Rydberg blockade on a 19-site patch of the triangular lattice, at detuning Δ = 0.5

19 atoms sit on a triangular grid of spacing 1 (dots are empty):
 .   1   2   3   .
   4   5   6   7
 8   9  10  11  12
  13  14  15  16
 .  17  18  19   .
A radius of 1.3 blockades 42 pairs. No such pair may be doubly excited. In units of half the Rabi frequency, H = −Σ σˣᵢ − Δk on the allowed configurations, where k counts excited atoms and Δ = 0.5. Bound the lowest energy E₀.

Bounds, including those on Hψ/ψ, ⟨k⟩ and the cliques' levels, are rounded outwards (lower ones down, upper ones up). Widths come from the printed bounds.

Keeping the blockade only inside the cliques {1,4,5}, {2,3,6}, {7,11,12}, {8,9,13}, {10}, {14,17,18}, {15,16,19} enlarges the space, which can only lower the energy. Each clique is then a superatom whose drive grows as √size, with lowest level −(0.5 + √(0.25 + 4×3))/2 = −2 and −(0.5 + √(0.25 + 4×1))/2 > −1.281, so E₀ ≥ −6×2 − 1.281 = −13.281.

Off-diagonal elements are ≤ 0, so E₀ ≥ min Hψ/ψ for any ψ > 0 (Barta). The N(k) configurations with k excitations leave at most F(k) atoms free to be excited. Take ψ = 0.7ᵏ. Then Hψ/ψ (last column) is lowest for an excited set that leaves the most free:
k | N | such a set | its free atoms | F | −k/0.7 − 0.5k − 0.7F ≥
0 | 1 | {} | {1…19} | 19 | −13.3
1 | 19 | {1} | {3,6…19} | 15 | −12.43
2 | 129 | {1,3} | {8…19} | 12 | −12.26
3 | 390 | {1,3,8} | {10,11,12,14…19} | 9 | −12.09
4 | 532 | {1,3,8,12} | {10,14,15,17,18,19} | 6 | −11.92
5 | 297 | {1,3,8,10,12} | {17,18,19} | 3 | −11.75
6 | 55 | {1,3,8,10,12,17} | {19} | 1 | −12.28
7 | 2 | {1,3,8,10,12,17,19} | {} | 0 | −13.5
So this ψ gives E₀ ≥ −13.50. From above, ψ = 0.6ᵏ weights the rows by N×0.36ᵏ ≈ 1, 6.84, 16.7, 18.2, 8.94, 1.80, 0.120, 0.00157. The unrounded weights give ⟨k⟩ ≥ 2.617, so E₀ ≤ −(0.5 + 2/0.6)⟨k⟩ ≤ −10.03.

Now let ψ be any function of k. Barta gives E₀ ≥ −12.04 if every ratio r(k) = ψ(k+1)/ψ(k) has F(k)r(k) ≤ 12.04 − 0.5k − k/r(k−1). Rounding each down:
  r(0) = 12.04/19 → 0.633
  r(1) = (12.04 − 0.5 − 1/0.633)/15 → 0.664
  r(2) = (12.04 − 1 − 2/0.664)/12 → 0.668
  r(3) = (12.04 − 1.5 − 3/0.668)/9 → 0.672
  r(4) = (12.04 − 2 − 4/0.672)/6 → 0.681
  r(5) = (12.04 − 2.5 − 5/0.681)/3 → 0.732
  r(6) = (12.04 − 3 − 6/0.732)/1 → 0.843
and finally 12.04 − 3.5 − 7/0.843 ≈ 0.24 ≥ 0. This is a tridiagonal eigenproblem with squared off-diagonals (k+1)F(k) = 19, 30, 36, 36, 30, 18, 7. Rayleigh's upper bound replaces F(k) by its mean (k+1)N(k+1)/N(k), giving 19, 2²×129/19 ≈ 27.2, 3²×390/129 ≈ 27.2, 4²×532/390 ≈ 21.8, 5²×297/532 ≈ 14.0, 6²×55/297 ≈ 6.67, 7²×2/55 ≈ 1.78.

Or each excited atom brings its own factor:
atoms | neighbours | factor | true occupation ≈
1, 3, 8, 12, 17, 19 | 1: {2,4,5} | 0.73 | 0.29
2, 4, 7, 13, 16, 18 | 2: {1,3,5,6} | 0.73 | 0.12
5, 6, 9, 11, 14, 15 | 5: {1,2,4,6,9,10} | 0.52 | 0.06
10 | 10: {5,6,9,11,14,15} | 0.89 | 0.25
Of the 1425 configurations, none is worse than the first of these three:
  {1,6,9,12,15,17} excited, none free: −3 − 3/0.73 − 3/0.52 ≥ −12.879
  {2,4,7,10,13,16,18} excited, none free: −3.5 − 6/0.73 − 1/0.89 ≥ −12.843
  {1,3,8,10,12,17,19} excited, none free: −3.5 − 6/0.73 − 1/0.89 ≥ −12.843
So E₀ ≥ −12.879, against −13.50 with one factor.

Barta's and Rayleigh's bounds, each optimized separately, with parameters counted after symmetry and widths relative to the 6.876 that driving provably gains below −3.5:
  ψ(k), from the two tridiagonal eigenvalues (7 parameters): [−12.0360, −10.0739], 29%
  a factor per excited atom (4 parameters): [−12.8201, −10.3010], 37%
  × a function of k (10 parameters): [−11.4900, −10.3170], 17%
  × a factor per free atom (14 parameters): [−10.6615, −10.3670], 4.3%
  × pair factors at distance 2 in the blockade graph (20 parameters, 0.1 s): [−10.5881, −10.3689], 3.2%
  eigenvector (all 1425 configurations): [−10.3761, −10.3760]

Eigenvectors also give E₀ ≥ −9.6515 at Δ = 0.25 and −11.1863 at 0.75. By concavity in Δ, the ground state's ⟨k⟩ lies between 4(10.376 − 9.6515) = 2.898 and 4(11.1863 − 10.376) = 3.2412.